Ising model on the bcc lattice, with J₁, J₃, J₅ and J₆

The infinite bcc lattice consists of the integer points (x, y, z) with all three coordinates even or all odd, with metric R² = x² + y² + z². Each site has a spin σ = ±1, and H = Σ J σᵢσⱼ, counting each pair once, with couplings labelled by symmetry class.

class | R² | example | pairs per site
1 | 3 | (0,0,0) to (1,1,1) | 4
3 | 8 | (0,0,0) to (2,2,0) | 6
5 | 12 | (0,0,0) to (2,2,2) | 4
6 | 16 | (0,0,0) to (4,0,0) | 3

Bound the ground-state energy per site, E₀, for (J₁, J₃, J₅, J₆) = (8, 6, −5, 2), (−20, −12, 12, 17) and (−4, 2, 1, 1).

With spatial averages C = ⟨σᵢσⱼ⟩, the energy per site is E = 4J₁C₁ + 6J₃C₃ + 4J₅C₅ + 3J₆C₆. An inequality that holds in every state of a small cluster can be averaged over all the cluster's symmetry images. That makes it a linear constraint on these moments in any configuration, periodic or not. Below, a, b, c, … are the values on a cluster's sites, in order, and brackets give the classes of their pairs. Each step adds a constraint that the last optimum violates, and minimizes E again. The steps were picked from a wider search, with the final certificate known.

For (8, 6, −5, 2), E = 32C₁ + 36C₃ − 20C₅ + 6C₆. Term by term, E ≥ −94 at the moments (C₁, C₃, C₅, C₆) = (−1, −1, 1, −1).
On the triangle a (0,0,0), b (2,2,0), c (1,1,1) [ac, bc in class 1; ab in 3], ⟨(a+b+c)²⟩ = 3 + 4C₁ + 2C₃ ≥ 1, as the sum is odd, so L₁ = 1 + 2C₁ + C₃ ≥ 0. It was −2 at the last optimum; now linear programming gives E ≥ −62 at (0, −1, 1, −1).
On the equilateral triangle a (2,0,0), b (0,2,0), c (0,0,2) [all pairs in class 3], (a+b+c)² ≥ 1 gives L₂ = 1 + 3C₃ ≥ 0. It was −2; now E ≥ −146/3 at (−1/3, −1/3, 1, −1).
On (−2,0,0), (2,0,0), (0,2,2) [ac, bc in 5; ab in 6], (a+b−c)² ≥ 1 gives L₃ = 1 − 2C₅ + C₆ ≥ 0. It was −2; now E ≥ −110/3 at (−1/3, −1/3, 1, 1).
On the centred tetrahedron a (0,0,0), b (2,2,0), c (1,1,1), d (2,0,2), e (0,2,2) [ac, bc, cd, ce in 1; ab, ad, ae, bd, be, de in 3], ⟨(a+b+c+d+e)²⟩ = 5 + 8C₁ + 12C₃ ≥ 1, so L₄ = 1 + 2C₁ + 3C₃ ≥ 0. It was −2/3; now E ≥ −30 at (−1/2, 0, 1, 1).
On a (1,−1,−1), b (−2,0,0), c (2,0,0), d (0,2,0), e (1,1,1), f (0,0,2) [ac, ce, de, ef in 1; ae, bd, bf, cd, cf, df in 3; ab, ad, af, be in a further class 4, with R² = 11; bc in 6], ⟨(a−b+2c+d+e+f)²⟩ = 9 + 12C₁ + 8C₃ − 4C₆ ≥ 1, so L₅ = 2 + 3C₁ + 2C₃ − C₆ ≥ 0. It was −1/2; now E ≥ −28 at (−1/2, 0, 3/4, 1/2).
On a (2,0,0), b (0,2,0), c (2,2,0), d (1,−1,1), e (−1,1,1), f (1,1,1), g (0,0,2) [ad, af, be, bf, cf, dg, eg, fg in 1; ac, bc, df, ef in a further class 2, with R² = 4; ab, ag, bg, de in 3; ae, bd, cd, ce in 4; cg in 5], ⟨(a+b−c+d+e+f+g)²⟩ = 7 + 12C₁ + 8C₃ − 2C₅ ≥ 1, so L₆ = 3 + 6C₁ + 4C₃ − C₅ ≥ 0. It was −3/4; now E ≥ −138/5 at (−1/5, −1/5, 1, 1).
On a (1,1,−1), b (2,0,0), c (0,2,0), d (2,2,0), e (1,−1,1), f (−1,1,1), g (1,1,1), k (0,0,2), l (2,0,2), m (0,2,2) [ab, ac, ad, be, bg, cf, cg, dg, ek, el, fk, fm, gk, gl, gm in 1; ag, bd, bl, cd, cm, eg, fg, kl, km in 2; ae, af, bc, bk, ck, dl, dm, ef, lm in 3; ak, al, am, bf, ce, de, df, em, fl in 4; bm, cl, dk in 5], ⟨(2a+2b+2c−d+2e+2f+2g+2k−l−m)²⟩ = 31 + 48C₁ + 54C₃ − 12C₅ ≥ 1, so L₇ = 5 + 8C₁ + 9C₃ − 2C₅ ≥ 0. It was −2/5; now E ≥ −26 at (−2/7, −1/7, 5/7, 3/7).
The certificate is E + 26 = 6L₃ + 4L₇, in which no term is negative. From above, a search of periodic cells suggests σ = −1 only where x − z ≡ 0 mod 4 (2-site cell). Per cell 4 of 8, 8 of 12, 0 of 8 and 0 of 6 pairs are antiparallel, and the moments are (0, −1/3, 1, 1), so E₀ = −26.
Relative to the ordering energy (a uniformly random configuration’s energy minus this one’s), 26, the gap went 262%, 138%, 87%, 41%, 15%, 7.7%, 6.2%, 0, and dropping one constraint reopens it to 46% (L₃) or 6.2% (L₇). The simpler choice of σ = +1 everywhere has moments (1, 1, 1, 1), so the certificate's nonzero term is L₇ = 20, and it lies 4·20 = 80 above the lower bound.

For (−20, −12, 12, 17), E = −80C₁ − 72C₃ + 48C₅ + 51C₆. With L₁ to L₇, E ≥ −251 at (1, 1, −1, −1).
On (0,0,0), (1,1,1), (2,2,2) [ab, bc in 1; ac in 5], (a−b+c)² ≥ 1 gives L₈ = 1 − 2C₁ + C₅ ≥ 0. It was −2; now E ≥ −171 at (0, 1, −1, −1).
On (−2,0,0), (2,0,0), (0,2,0) [ac, bc in 3; ab in 6], (a+b−c)² ≥ 1 gives L₉ = 1 − 2C₃ + C₆ ≥ 0. It was −2; now E ≥ −99 at (0, 0, −1, −1).
On the sites of L₃, (a+b+c)² ≥ 1 gives L₁₀ = 1 + 2C₅ + C₆ ≥ 0. It was −2; now E ≥ −91 at (1/2, 0, 0, −1).
On a (0,0,−2), b (−1,−1,−1), c (0,−2,0), d (−2,0,0), e (2,0,0), f (0,2,0), g (1,1,1), k (0,0,2) [ab, bc, bd, eg, fg, gk in 1; ac, ad, ae, af, cd, ce, ck, df, dk, ef, ek, fk in 3; ag, be, bf, bk, cg, dg in 4; bg in 5; ak, cf, de in 6], ⟨(a+b+c+d+2e+2f−2g+2k)²⟩ = 20 − 18C₁ + 54C₃ − 4C₅ + 12C₆, so L₁₁ = 10 − 9C₁ + 27C₃ − 2C₅ + 6C₆ ≥ 0. It was −1/2; now E ≥ −8259/91 at (45/91, 1/91, −1/91, −89/91).
On (−2,0,0), (0,0,0), (2,0,0) [ab, bc in 2; ac in 6], (a−b+c)² ≥ 1 gives 1 + C₆ − 2C₂ ≥ 0. On a (1,1,−1), b (−2,0,0), c (0,0,0), d (0,2,0), e (1,1,1) [ac, ad, ce, de in 1; ae, bc, cd in 2; bd in 3; ab, be in 4], ⟨(a+b−c−d+e)²⟩ = 5 − 8C₁ − 2C₃ + 2C₂ + 4C₄ ≥ 1, so 2 − 4C₁ − C₃ + C₂ + 2C₄ ≥ 0. On a (−2,0,0), b (2,0,0), c (−1,1,1), d (1,1,1), e (0,2,2) [ac, bd, ce, de in 1; cd in 2; ad, bc in 4; ae, be in 5; ab in 6], ⟨(a+b−c−d+e)²⟩ = 5 − 8C₁ + 4C₅ + 2C₆ + 2C₂ − 4C₄ ≥ 1, so 2 − 4C₁ + 2C₅ + C₆ + C₂ − 2C₄ ≥ 0. Adding these three cancels C₂ and C₄ and leaves L₁₂ = 5 − 8C₁ − C₃ + 2C₅ + 2C₆ ≥ 0. It was −86/91; now E ≥ −433/5 at (2/5, 1/5, −1/5, −3/5).
On a (1,1,−1), b (−2,0,0), c (0,0,0), d (0,2,0), e (1,1,1) [ac, ad, ce, de in 1; ae, bc, cd in 2; bd in 3; ab, be in 4], ⟨(a+b−c−d+e)²⟩ = 5 − 8C₁ − 2C₃ + 2C₂ + 4C₄ ≥ 1, so 2 − 4C₁ − C₃ + C₂ + 2C₄ ≥ 0. On a (−2,0,0), b (2,0,0), c (−1,1,1), d (1,1,1), e (0,2,2) [ac, bd, ce, de in 1; cd in 2; ad, bc in 4; ae, be in 5; ab in 6], ⟨(a+b−c−d+e)²⟩ = 5 − 8C₁ + 4C₅ + 2C₆ + 2C₂ − 4C₄ ≥ 1, so 2 − 4C₁ + 2C₅ + C₆ + C₂ − 2C₄ ≥ 0. On a (−2,0,0), b (0,0,0), c (2,0,0), d (0,−2,2), e (0,2,2) [ab, bc in 2; bd, be in 3; ad, ae, cd, ce in 5; ac, de in 6], ⟨(a−b+c+d+e)²⟩ = 5 − 4C₃ + 8C₅ + 4C₆ − 4C₂ ≥ 1, so 1 − C₃ + 2C₅ + C₆ − C₂ ≥ 0. Adding these three with weights 1, 1 and 2 cancels C₂ and C₄ and leaves L₁₃ = 6 − 8C₁ − 3C₃ + 6C₅ + 3C₆ ≥ 0. It was −4/5; now E ≥ −81 at (1/2, 1/3, 0, −1/3).
The certificate is E + 81 = 24L₉ + 3L₁₂ + 7L₁₃. Take σ = −1 only where x + y − z ≡ 0, 1, 2, 3, 4, 5 mod 12 (12-site cell). Per cell 12 of 48, 24 of 72, 24 of 48 and 24 of 36 pairs are antiparallel, which matches the optimum, so E₀ = −81.
Relative to the ordering energy, 81, the gap went 210%, 111%, 22%, 12%, 12%, 6.9%, 0, and dropping one constraint reopens it to 52% (L₉), 3.0% (L₁₂) or 6.9% (L₁₃). For general couplings the multipliers are −2J₁ − 8J₃ − 8J₆ on L₈, (−J₁ − 10J₃ − 2J₅ − 4J₆)/2 on L₉, (2J₃ + 2J₆ − J₁ − 2J₅)/2 on L₁₂ and (J₁ + 2J₃ + 2J₅ + 2J₆)/2 on L₁₃. Varying J₃ alone, the proof holds for −15 ≤ J₃ ≤ −12. Below −15 the structure is beaten by σ = −1 only where x + y + z ≡ 0, 1 mod 4 (4-site cell, B32 order), with moments (0, 1, −1, 1).

For (−4, 2, 1, 1), E = −16C₁ + 12C₃ + 4C₅ + 3C₆. With L₁ to L₁₃, E ≥ −101/9 at (1, −5/27, 1, 1).
On the sites of L₁, (a+b−c)² ≥ 1 gives L₁₄ = 1 − 2C₁ + C₃ ≥ 0. It was −32/27; now E ≥ −623/59 at (27/59, −5/59, −5/59, −37/59).
On the sites of L₄, ⟨(a+b−c+d+e)²⟩ = 5 − 8C₁ + 12C₃ ≥ 1, so L₁₅ = 1 − 2C₁ + 3C₃ ≥ 0. It was −10/59; now E ≥ −431/43 at (53/129, −23/387, −10/129, −313/387).
On a (1,1,−1), b (0,0,0), c (2,0,0), d (0,2,0), e (1,1,1) [ab, ac, ad, be, ce, de in 1; ae, bc, bd in 2; cd in 3], ⟨(b+c+d−a−e)²⟩ = 5 − 12C₁ + 2C₃ + 6C₂ ≥ 1, so 2 − 6C₁ + C₃ + 3C₂ ≥ 0. On the centred octahedron a (0,0,−2), b (0,−2,0), c (−2,0,0), d (0,0,0), e (2,0,0), f (0,2,0), g (0,0,2) [ad, bd, cd, de, df, dg in 2; ab, ac, ae, af, bc, be, bg, cf, cg, ef, eg, fg in 3; ag, bf, ce in 6], ⟨(a+b+c−d+e+f+g)²⟩ = 7 + 24C₃ + 6C₆ − 12C₂ ≥ 1, so 1 + 4C₃ + C₆ − 2C₂ ≥ 0. Adding these two with weights 2 and 3 cancels C₂ and leaves L₁₆ = 7 − 12C₁ + 14C₃ + 3C₆ ≥ 0. It was −460/387; now E ≥ −103/11 at (4/11, −1/11, −3/11, −5/11).
On a (0,−2,0), b (−2,0,0), c (0,0,0), d (2,0,0), e (0,2,0), f (−1,−1,1), g (1,−1,1), k (−1,1,1), l (1,1,1), m (0,−2,2), o (−2,0,2), p (2,0,2), r (0,2,2), add these lines, whose means follow the arrows:
  −2(af + ag + bf + bk + dg + dl + ek + el) − 4(cf + cg + ck + cl + fm + fo + gm + gp + ko + kr + lp + lr) → −64C₁
  3(cm + co + cp + cr + mo + mp + or + pr) + 2(ab + ad + be + de) → 32C₃
  3(ao + ap + bm + br + dm + dr + eo + ep) → 24C₅
  3(ae + bd + mr + op) → 12C₆
  2(am + bo + dp + er) + fg + fk + gl + kl − 3(ac + bc + cd + ce) → 0, in class 2
  ak + al + bg + bl + df + dk + ef + eg − (fp + fr + go + gr + km + kp + lm + lo) → 0, in class 4
Over 2¹³ states the least sum is −36, so L₁₇ = 9 − 16C₁ + 8C₃ + 6C₅ + 3C₆ ≥ 0. It was −6/11; now E ≥ −9 at (1/2, 0, 0, −1/3).
The certificate is E + 9 = (2/3)L₁₅ + (1/3)L₁₆ + (2/3)L₁₇. Take σ = −1 only where x − z ≡ 0, 2 mod 8 (4-site cell). Per cell 4 of 16, 12 of 24, 8 of 16 and 8 of 12 pairs are antiparallel, which matches the optimum, so E₀ = −9.
Relative to the ordering energy, 9, the gap went 25%, 17%, 11%, 4.0%, 0, and dropping one constraint reopens it to 3.7% (L₁₅), 4.3% (L₁₆) or 4.0% (L₁₇). For general couplings the multipliers are −6J₁ − 6J₃ − 8J₅ − 4J₆ on L₈, (6J₁ + 12J₃ + 12J₅ − 10J₆)/3 on L₁₅, (J₆ − 3J₁ − 3J₃ − 6J₅)/3 on L₁₆ and (3J₁ + 3J₃ + 6J₅ + 2J₆)/3 on L₁₇. Varying J₆ alone, the proof holds for 0 ≤ J₆ ≤ 1. Below 0 the structure is beaten by σ = −1 only where z ≡ 0, 1 mod 4 (4-site cell, B11 order), with moments (0, −1/3, −1, 1).

The searches whose results were kept took 2 s.